Laser alignment of 1,3-disiletane at 50 GW/cm²

Treat 1,3-disiletane (SMILES C1[SiH2]C[SiH2]1), in one puckered conformation, as a rigid rotor with polarizabilities 13.54, 10.95 and 10.01 Å³ along its principal axes of inertia a, b and c (B3LYP/def2-SVPD), in a linearly polarized, nonresonant laser. With no angular momentum about the polarization, a state is a function of the polarization's direction n = (x, y, z) in that frame. In GHz, with L = −i n×∇ on the unit sphere, rounded rotational constants, a coupling of 0.3163 per Å³·GW/cm² and an isotropic shift dropped,

H = 7.14 L_x² + 3.94 L_y² + 2.82 L_z² − 55.8x² − 14.9y².

Ignoring nuclear spin, bound the ground level E, the distance δ to the lowest level that is odd under n → −n, and the alignment ⟨x²⟩. All claims are about this model, not about experiment.

Bounds, including derived ones, are rounded outwards (lower ones down, upper ones up). Percentages come from the printed numbers.

Write X = x², Y = y² and Z = z², so that X + Y + Z = 1. Since ‖(iL_x − w·yz)ψ‖² ≥ 0, L_x² ≥ w(Z − Y) − w²YZ for any real w, and cyclically for the other axes. The choices w = (−0.31, 3.13, −3.2) give

7.14 L_x² ≥ −2.2134(Z − Y) − 0.686154YZ,
3.94 L_y² ≥ 12.3322(X − Z) − 38.599786ZX,
2.82 L_z² ≥ −9.024(Y − X) − 28.8768XY,

so H ≥ U ≈ −34.444X − 21.711Y − 14.546Z − 0.686YZ − 38.6ZX − 28.877XY. A quadratic on a triangle is lowest at a corner, or at a stationary point of an edge or of the inside. The corners give −34.444, −21.711 and −14.546, and the stationary points −36.709 at (0.758, 0, 0.242) and −36.700 at (0.72, 0.28, 0). Hence E ≥ −36.71, where the potential alone gives −55.8.

The table shows what each square is worth, with the other w's optimized again. If the w's add to zero, U is the local energy of the exponential of a quadratic form, as in Barta's method. Slack is the distance to the best upper bound below, −34.225845207, relative to the zero-point energy 21.6.

choice | bound | slack
all three free | −36.71 | 12%
sum zero: (−0.094, 3.2, −3.106) | −36.72 | 12%
without 7.14 L_x² | −36.74 | 12%
without 3.94 L_y² | −43.87 | 45%
without 2.82 L_z² | −41.01 | 31%

Here the third free parameter gains almost nothing over Barta's form.

From above, |x|² has ⟨x²⟩ = 5/7 and energy 6.76·4/3 − 55.8·5/7 − 14.9/7, so E ≤ −32.97, too high by 5.8% of the zero-point energy. To converge, keep the spherical harmonics of one parity up to degree J (Ritz's upper bound), and among the rest replace the potential by −55.8. That lowers H and leaves only degree J + 2 coupled, while higher degrees lie above 2.82(J + 4)(J + 5) − 55.8.

J (even, odd) | E | odd level | δ | time
0, 1 | [−46, −23] | [−37.1, −29.6] | [−15, 17] | 10 ms
2, 3 | [−34.7, −33.4] | [−33.70, −33.52] | [−0.3, 1.2] | 10 ms
4, 5 | [−34.229, −34.214] | [−33.6524, −33.6512] | [0.561, 0.578] | 10 ms
6, 7 | [−34.225851, −34.225797] | [−33.6521682, −33.6521654] | [0.573628, 0.573686] | 20 ms
8, 9 | [−34.225845291, −34.225845207] | [−33.652167920, −33.652167915] | [0.573677, 0.573678] | 30 ms

This passes the three squares at J = 2. Without the laser δ would be 6.76, so it is now 0.085 of that. E is concave in the coefficient 55.8 of −x², with slope −⟨x²⟩. It is at least −33.7975 at 55.2 and −34.6556 at 56.4, and at most −34.2258 midway. So (−33.7975 + 34.2258)/0.6 ≤ ⟨x²⟩ ≤ (−34.2258 + 34.6556)/0.6, and the a axis of 1,3-disiletane has 0.7138 ≤ ⟨x²⟩ ≤ 0.7164. The last Ritz state has means (0.715, 0.145, 0.14) for (X, Y, Z), uncertified.

Gaps and ratios use the printed bounds unless stated. Intermediate decimals and uncertified values are each rounded from full precision.